Lower bounds from smaller clusters, for charges (+2, −1, −1, −1) of masses (∞, 2, 1.5, 1) in a plane

Four point charges move in a continuous plane, with H = Σ pᵢ²/2mᵢ + Σᵢ<ⱼ qᵢqⱼ/rᵢⱼ and ħ = 1. Particles 1 to 4 have charges +2, −1, −1, −1 and masses ∞, 2, 1.5, 1. E is the bottom of the spectrum. Labels such as 12 name groups of particles. Bound E by splitting H.

Bounds are rounded outwards (lower ones down, upper ones up). Gaps, and percentages of them, come from the printed numbers.

If H is split into pieces, E is at least the sum of their ground energies. An attraction −g/r with kinetic energy νk²/2, where the momentum k is conjugate to the separation, has the ground energy −2g²/ν. An isolated pair has ν = 1/mᵢ + 1/mⱼ:
attracting pairs | g | ν | energy alone
12 | 2 | 0.5 | −16
13 | 2 | 2/3 | −12
14 | 2 | 1 | −8

Drop the repulsions (23, 24, 34) and divide each particle's kinetic energy equally among its attractions. Rounded down, the pairs get ν₁₂ = 0.5; ν₁₃ = 2/3; ν₁₄ = 1, so E ≥ −2[4/0.5 + 4/(2/3) + 4/1] = −36.000. Letting each k mix in the other particles' momenta was found to gain under 2%.

A triple can also keep part of a repulsion. Each takes a positive part of the kinetic form, which fixes its three ν (rounded here, with their shares of the isolated values; the rest of each is spent in triples that lack that pair). Its energy is at least inf (hφ)/φ for its Hamiltonian h and any φ > 0 (Barta). Here log φ is a polynomial of 255 terms in compactified distances, and Bernstein expansions verify the infimum. With optimized shares:
123: potential −1.34/r₁₂ − 1.34/r₁₃ + 1/r₂₃, with ν₁₂ = 0.3272 (65%), ν₁₃ = 0.4108 (62%), ν₂₃ = 0.7024 (60%). Its pair 12 alone would have −10.98, and the triple is above −12.9054.
124: potential −0.66/r₁₂ − 1.02/r₁₄ + 1/r₂₄, with ν₁₂ = 0.1726 (35%), ν₁₄ = 0.4410 (44%), ν₂₄ = 0.5608 (37%). Its pair 12 alone would have −5.048, and the triple is above −5.1807.
134: potential −0.66/r₁₃ − 0.98/r₁₄ + 1/r₃₄, with ν₁₃ = 0.2551 (38%), ν₁₄ = 0.5563 (56%), ν₃₄ = 0.7586 (46%). Its pair 14 alone would have −3.453, and the triple is above −3.5243.
So E ≥ −12.9054 − 5.1807 − 3.5243 ≥ −21.611.

From above, 200 correlated Gaussians give E ≤ −21.086, in ball arithmetic. Relative to that energy:
pieces | E ≥ | gap | seconds
pairs, equal shares | −36.000 | 71% | –
triples | −21.611 | 2.5% | 130
Thus −21.611 ≤ E ≤ −21.086, from the row for triples. Triples close 96% of the gap that pairs leave.

The rest is uncertified. The triples' own trial energies add up to −21.424, so up to about 36% of their gap comes from bounding them, and the rest from the splitting. With the repulsions dropped, the best triples would give about −36.0. In the Gaussian state the repulsion is 5.73 (23), 1.42 (24) and 1.26 (34), or 56% of the pairs' gap of 14.914. Each triple's mean in that state exceeds its bound. The last column is the loss, relative to |E|, of the best splitting without that triple and its copies.
triple | mean | excess, over all copies | loss without it
123 | −12.7324 | 0.1730 | 31%
124 | −5.0136 | 0.1671 | 17%
134 | −3.3403 | 0.1840 | 13%

The relaxations' optimal ⟨1/r⟩, beside the Gaussian state's:
pairs | coupling | triples' optimum | Gaussians
12 | −2 | 14 | 14.5
13 | −2 | 8.7 | 9.14
14 | −2 | 2.7 | 1.68
23 | +1 | 5.2 | 5.73
24 | +1 | 1.9 | 1.42
34 | +1 | 1.5 | 1.26